Electron capture from N⁶⁺ (n = 3) into Ne⁹⁺ (n = 4)

An electron in ℝ³ has H = −½Δ − 10/r_A − 7/r_B in atomic units, with A and B fixed R apart. In ξ = (r_A+r_B)/R and η = (r_B−r_A)/R, the level 4pσ of NeN¹⁶⁺ has axial angular momentum m = 0, 2 nodes in ξ and one node in η, and 5dσ has one more in η (the names are those of the united atom). How close do their energies E come for 3.5 ≤ R ≤ 5.5?

Bounds are rounded outwards (lower ones down, upper ones up). Percentages and the tables' bounds on the gap come from the printed numbers.

A's n = 4 parabolic state with n₁ = 2, n₂ = 1 has E ≈ −25/8 − 7/R + 21/(5R²) + 126/(25R³), and B's n = 3 state with n₂ = 0 has E ≈ −49/18 − 10/R + 90/(7R²) − 720/(49R³). To order 1/R these uncertified curves meet at 3/(29/72) = 7.45, and with all their terms at 5.12. Their combinations have 1 + 0 = 1 or 2 nodes in η.

With E = −2p²/R², 2r_Ar_B(H−E) is the sum of X = −∂(ξ²−1)∂ + p²(ξ²−1) − 17Rξ on ξ > 1 and Y = −∂(1−η²)∂ + p²(1−η²) − 3Rη on |η| < 1. Both levels use X's third eigenvalue α, with Y's second or third β. Those never coincide, so 4pσ and 5dσ can't cross. As α + β grows with p and vanishes at a level, the level is above a trial energy exactly when α + β > 0 there. On Laguerre and Legendre series, X and Y are diagonal plus a sum of squares. Dropping the squares beyond a cut gives exact floors under α and β, and zeroing the coefficients beyond it gives ceilings.
At R = 4.402 and p = 6.601, 4pσ has α ≤ −24.20 and β ≤ 24.18, so α + β ≤ −0.02, and 5dσ has α ≥ −24.21 and β ≥ 24.22, so α + β ≥ 0.01. In Y, 43.57(1−η²) − 13.21η crests at η = −0.15 with the value 44.6, 20.4 above 4pσ's β ≈ 24.2, so the electron has to tunnel from B to A.

At 4.402, cuts at N Laguerre and L Legendre terms give:
N | L | 4pσ | 5dσ | apart by at least | time
4 | 6 | [−4.89, −4.48] | [−4.61, −4.34] | overlap | 6 ms
4 | 8 | [−4.593, −4.493] | [−4.513, −4.480] | overlap | 6 ms
4 | 10 | [−4.513, −4.494] | [−4.510, −4.491] | overlap | 7 ms
5 | 10 | [−4.5016, −4.4992] | [−4.4972, −4.4960] | 0.002 | 6 ms
5 | 12 | [−4.49945, −4.49938] | [−4.49627, −4.49621] | 0.00311 | 7 ms
6 | 14 | [−4.49940, −4.49939] | [−4.49623, −4.49622] | 0.00316 | 7 ms

From 3.5 to 5.5 the two trade places. The last column has each one's probability (uncertified) of being on B's side of the crest in Y's potential.
R | 4pσ | 5dσ | gap ≤ | on B
3.5 | [−4.850, −4.849] | [−4.794, −4.793] | 0.057 | 0.97, 0.04
4.35 | [−4.5155, −4.5154] | [−4.5113, −4.5112] | 0.0043 | 0.78, 0.22
4.38 | [−4.5061, −4.5060] | [−4.5027, −4.5026] | 0.0035 | 0.61, 0.39
4.402 | [−4.499396, −4.499395] | [−4.496222, −4.496221] | 0.00318 | 0.44, 0.56
4.42 | [−4.4942, −4.4941] | [−4.4909, −4.4908] | 0.0034 | 0.30, 0.70
4.45 | [−4.4858, −4.4857] | [−4.4817, −4.4816] | 0.0042 | 0.14, 0.86
5.5 | [−4.256, −4.255] | [−4.204, −4.203] | 0.053 | <0.01, >0.99

A table says nothing between its rows, but the product RE falls as R grows, by the virial theorem. So on a stretch [x, y] the gap is at least (y × 5dσ's floor at y − x × 4pσ's ceiling at x)/y. For instance,
on [5.434, 5.5], (5.434×4.267 − 5.5×4.204)/5.5 ≥ 0.0117;
on [5.372, 5.434], (5.372×4.278 − 5.434×4.219)/5.434 ≥ 0.0101;
on [5.315, 5.372], (5.315×4.289 − 5.372×4.233)/5.372 ≥ 0.0104;
on [4.4025, 4.4037], (4.4025×4.4992 − 4.4037×4.4958)/4.4037 ≥ 0.00217;
on [4.4013, 4.4025], (4.4013×4.4996 − 4.4025×4.4961)/4.4025 ≥ 0.00227;
on [4.4001, 4.4013], (4.4001×4.4999 − 4.4013×4.4965)/4.4013 ≥ 0.00217;
on [3.545, 3.588], (3.545×4.828 − 3.588×4.76)/3.588 ≥ 0.0101;
on [3.5, 3.545], (3.5×4.849 − 3.545×4.776)/3.545 ≥ 0.0114.
184 stretches prove a gap of at least 0.00200, 331 stretches (2.7 s) prove 0.00290, and 665 stretches (5.6 s) prove 0.00312. So the least gap is in [0.00312, 0.00318], which fixes it to 1.9%; its top end is 0.12% of N⁶⁺'s n = 3 binding energy.